Is there a gap in a chain of 4 species with biased exchange?

Each site of an infinite chain has the states |0⟩, |1⟩, |2⟩, |3⟩, and H = Σhᵢ, where hᵢ acts on 2 consecutive sites as 3P₁ + P₂ + 3P₃ + P₄ + 3P₅ + (1/2)P₆, with orthogonal projectors on
P₁: |01⟩ − 4|10⟩
P₂: |02⟩ − 2|20⟩
P₃: |03⟩ − 2|30⟩
P₄: |12⟩ − 4|21⟩
P₅: |13⟩ − 4|31⟩
P₆: the span of |11⟩, |33⟩
Bound Δ, the infimum of the positive spectrum over all finite defects and domain walls between zero-energy states.

All bounds are rounded outwards (lower ones down, upper ones up). The percentage after “at least” comes from the printed bounds, and is rounded down.

The moves conserve the counts N(1), N(2) and N(3). Up to period 3, the repeating patterns on which no term acts are 0, 2, 23 and 223.

Upper bounds. H maps a finite defect in such patterns only to other shapes and positions of it, and any positive level among these is at least Δ (z is the Bloch phase per step, tried at ±1). A search of hundreds of defects for low levels gave these examples:
- …000 1 000… only hops, in steps of 1. On it 17H = 51 − 12z − 12z⁻¹. At z = 1 this is 27/17.
- …000 3 000… only hops, in steps of 1. On it 5H = 15 − 6z − 6z⁻¹. At z = 1 this is 3/5.
- …000 2 000… only hops, in steps of 1. On it 5H = 5 − 2z − 2z⁻¹. At z = 1 this is 1/5.

On 3 sites, h₁+h₂ splits the strings on which it acts into connected classes. Those with the lowest nonzero levels are:
002 020 200 (and 1 more with this spectrum): [[1,−2,0], [−2,5,−2], [0,−2,4]]/5, eigenvalues 0, 3/5, 7/5
011 101 110 (and 2 more with this spectrum): [[23,−24,0], [−24,102,−24], [0,−24,113]]/34, characteristic polynomial 1156x³ − 8092x² + 15319x − 5493, eigenvalues 0.465, 2.59, 3.95
012 021 102 120 201 210: [[20,−20,−60,0,0,0], [−20,97,0,0,−34,0], [−60,0,257,−34,0,0], [0,0,−34,73,0,−20], [0,−34,0,0,83,−60], [0,0,0,−20,−60,320]]/85, eigenvalues 0, 0.577, 0.787, 1.43, 3.25, …
023 203 230 (and 1 more with this spectrum): [[1,−2,0], [−2,7,−6], [0,−6,12]]/5, characteristic polynomial x(25x² − 100x + 63), eigenvalues 0, (10 − √37)/5, (10 + √37)/5
033 303 330: [[11,−12,0], [−12,30,−12], [0,−12,29]]/10, characteristic polynomial 100x³ − 700x² + 1231x − 381, eigenvalues 0.392, 2.21, 4.40
112 121 211: [[19,−8,0], [−8,34,−8], [0,−8,49]]/34, characteristic polynomial (x − 1)(1156x² − 2312x + 803), eigenvalues (34 − √353)/34, 1, (34 + √353)/34
122 212 221: [[1,−4,0], [−4,17,−4], [0,−4,16]]/17, eigenvalues 0, 13/17, 21/17
233 (and 1 more with this spectrum): 1/2

Lower bounds. Let εₘ be the least nonzero level of m consecutive terms with open ends. Terms more than 1 apart commute, so their products are ≥ 0, and ‖h‖ ≤ 3. Squaring the block and adding its translates, as Knabe did, then gives Δ ≥ (mεₘ − 3)/(m − 1), which no length below makes positive. A semidefinite program also finds a γ for which H² − γH splits into positive m-term pieces and positive distant products, so Δ ≥ γ.
m | largest matrix | εₘ ≥ | in the class of | unknowns in the program | γ | seconds
2 | 6 | 0.3919 | 033 | 7 | 0.199999 | 0.08
3 | 12 | 0.3598 | 0033 | – | not run | 0.04
4 | 30 | 0.3408 | 00012 | – | not run | 0.1
5 | 90 | 0.2991 | 000012 | – | not run | 0.3

A short certificate, checked exactly, is M = {h₁,h₂} + ΣᵢΣ_P aᵢ(P) g(P) Pᵢ ≥ 0, where h = Σg(P) P:
projector | g | a₁, a₂ | g − Σa
P₁ | 3 | 5/2, 3/10 | 1/5
P₂ | 1 | 2/5, 2/5 | 1/5
P₃ | 3 | 3/2, 13/10 | 1/5
P₄ | 1 | 1/4, 11/20 | 1/5
P₅ | 3 | 2/3, 32/15 | 1/5
P₆ | 1/2 | 1/10, 1/5 | 1/5
The anticommutators have total weight 1 at distance 1, as in H², and farther terms commute and have products ≥ 0. So the translates of M add up to at most H² − (1/5)H, and Δ ≥ 1/5. On the tightest classes of connected states on which a term acts, M is
002 020 200 (and 1 more with this spectrum): [[2,−6,4], [−6,18,−12], [4,−12,8]]/25, eigenvalues 0 (×2), 28/25
011 101 110: eigenvalues 0.0754, 2.63, 9.84
012 021 102 120 201 210: eigenvalues 0, 0.0169, 0.0878, 1.28, 6.86, …
023 203 230: [[4,−20,24], [−20,103,−126], [24,−126,156]]/50, characteristic polynomial x(1250x² − 6575x + 126), eigenvalues 0, 0.0192, 5.24
032 302 320: [[45,−102,24], [−102,232,−56], [24,−56,16]]/50, characteristic polynomial x(1250x² − 7325x + 378), eigenvalues 0, 0.0521, 5.81
033 303 330: [[160,−312,144], [−312,726,−504], [144,−504,557]]/100, eigenvalues 0.00300, 1.89, 12.5
112 121 211: [[816,−1508,320], [−1508,3717,−2300], [320,−2300,7378]]/5780, eigenvalues 0.0197, 0.552, 1.49
113 131 311: eigenvalues 0.0272, 3.08, 9.44
122 212 221: [[85,−420,320], [−420,2187,−2028], [320,−2028,2992]]/5780, eigenvalues 0, 0.0951, 0.816
123 213 231: [[85,−580,960], [−580,5456,−12544], [960,−12544,34816]]/5780, eigenvalues 0, 0.152, 6.83
132 312 321: [[680,−2960,960], [−2960,12987,−4588], [960,−4588,2992]]/5780, eigenvalues 0, 0.213, 2.67
133 313 331: eigenvalues 0.0229, 1.60, 10.9
233: 1/10
332: 1/20

The certificate meets the last defect's level, so Δ = 1/5 exactly. The level ε₅ exceeds Δ by at least 49%.